Certified correlations of the spin-½ Heisenberg trimerized chain

Each cell n ∈ ℤ has spins aₙ, bₙ and cₙ of length ½ (ħ = 1), and

H = Σₙ [aₙ·bₙ + bₙ·cₙ + 0.25 cₙ·aₙ₊₁].

Bound the mean of O = cₙ·aₙ₊₁, averaged over n, in every ground state, and then other correlations.

Bounds, including those on probabilities, are rounded outwards (lower ones down, upper ones up). Widths and probabilities come from the printed bounds.

The spectrum of O runs from −0.75 to 0.25. A matrix-product state of bond dimension χ = 48 has energy at most U = −1.0585 per cell. A ground state of H is a trial state for H + tΣₙO, so if that operator's energy is at least L(t), then t⟨O⟩ ≥ L(t) − U.

For t = 0.5, that operator is the sum of the translates of

K = 0.6 a₁·b₁ + 0.4 a₂·b₂ + b₁·c₁ + 0.75 c₁·a₂.

The sectors of K begin at −1.289 for total spin ½, −0.777 for 3/2 and 0.6875 for 5/2. So ⟨O⟩ ≥ (−1.289 + 1.0585)/0.5 ≥ −0.461.

For t = −0.25, take

K = a₁·b₁ + b₁·c₁.

The cluster also holds a₂, which this operator leaves free but the sectors count. For total spin 0, with a₁ + b₁ of length 0 or 1, the matrix is [[−3/4, √3/4], [√3/4, −1/4]]. The sectors of K begin at −1 for total spin 0, −1 for 1 and 0.5 for 2. So ⟨O⟩ ≤ (−1 + 1.0585)/(−0.25) ≤ −0.234.

Averaged over translations, any state's density matrix on the consecutive sites a₁, b₁, c₁, a₂, b₂, c₂, a₃, b₃, c₃, a₄, b₄ (written a₁…b₄) has equal marginals on its first and last eight spins. Minimizing the energy over all such matrices, at round values of t picked with hindsight from the optimization below, gives:

t | L(t) | ⟨O⟩
−0.5 | −1.032 | ≤ −0.053
−0.2 | −1.0116 | ≤ −0.234
−0.1 | −1.0368 | ≤ −0.217
0.1 | −1.0954 | ≥ −0.369
0.2 | −1.1284 | ≥ −0.350
0.5 | −1.241 | ≥ −0.365

With t optimized for each side, and shown rounded, the interval closes as follows. Each row rests on separate certificates, which are not printed. Widths are fractions of the operator's spectral range.

best cluster tried of each length, by L(0) | L(0) | best t (lower, upper) | ⟨O⟩ | width | time
a₁…a₂ | −1.136 | 1.7, −0.25 | −0.723 to −0.233 | 49% | 0.2 s
a₁…b₂ | −1.088 | 0.668, −0.25 | −0.457 to −0.233 | 22% | 0.03 s
a₁…c₂ | −1.088 | 0.668, −0.25 | −0.457 to −0.233 | 22% | 0.04 s
a₁…a₃ | −1.074 | 0.38, −0.25 | −0.400 to −0.233 | 17% | 0.06 s
a₁…b₃ | −1.073 | 0.35, −0.25 | −0.396 to −0.233 | 16% | 0.09 s
a₁…c₃ | −1.0652 | 0.2267, −0.2095 | −0.357 to −0.235 | 12% | 0.2 s
a₁…a₄ | −1.06511 | 0.228, −0.2094 | −0.357 to −0.235 | 12% | 0.5 s
a₁…b₄ | −1.0648 | 0.234, −0.209 | −0.349 to −0.235 | 11% | 3 s

Without any U, a₁…b₄ allows −0.75 to 0.25; with U = −0.562 (χ = 1), −0.700 to 0.25; with U = −1.039 (χ = 2), −0.403 to −0.155; with U = −1.0563 (χ = 4), −0.358 to −0.225.

The same method bounds other means. The last two columns, from the density matrix that gives L(0) and from the trial state, are uncertified.

operator | spectral range | proved on a₁…b₄ | width | at L(0) | trial state
aₙ·bₙ | 1 | −0.554 to −0.433 | 12% | −0.496 | −0.496
cₙ·aₙ₊₁ | 1 | −0.349 to −0.235 | 11% | −0.293 | −0.270
aₙ·cₙ | 1 | 0.226 to 0.25 | 2.4% | 0.243 | 0.243
bₙ·aₙ₊₁ | 1 | 0.097 to 0.173 | 7.6% | 0.138 | 0.126
aₙ·aₙ₊₁ | 1 | −0.279 to −0.149 | 13% | −0.215 | −0.192
bₙ·bₙ₊₁ | 1 | −0.123 to −0.028 | 9.5% | −0.075 | −0.068
aₙ·bₙ₊₁ | 1 | 0.070 to 0.148 | 7.8% | 0.111 | 0.098
cₙ·aₙ₊₂ | 1 | 0.062 to 0.161 | 9.9% | 0.123 | 0.096
aₙ·cₙ₊₁ | 1 | −0.252 to −0.125 | 13% | −0.190 | −0.164

These averages over n have consequences. The spins aₙ and bₙ are entangled for at least some n, as −0.433 < −0.25, the limit for separable states, and form a singlet with mean probability 68.3 to 80.4%.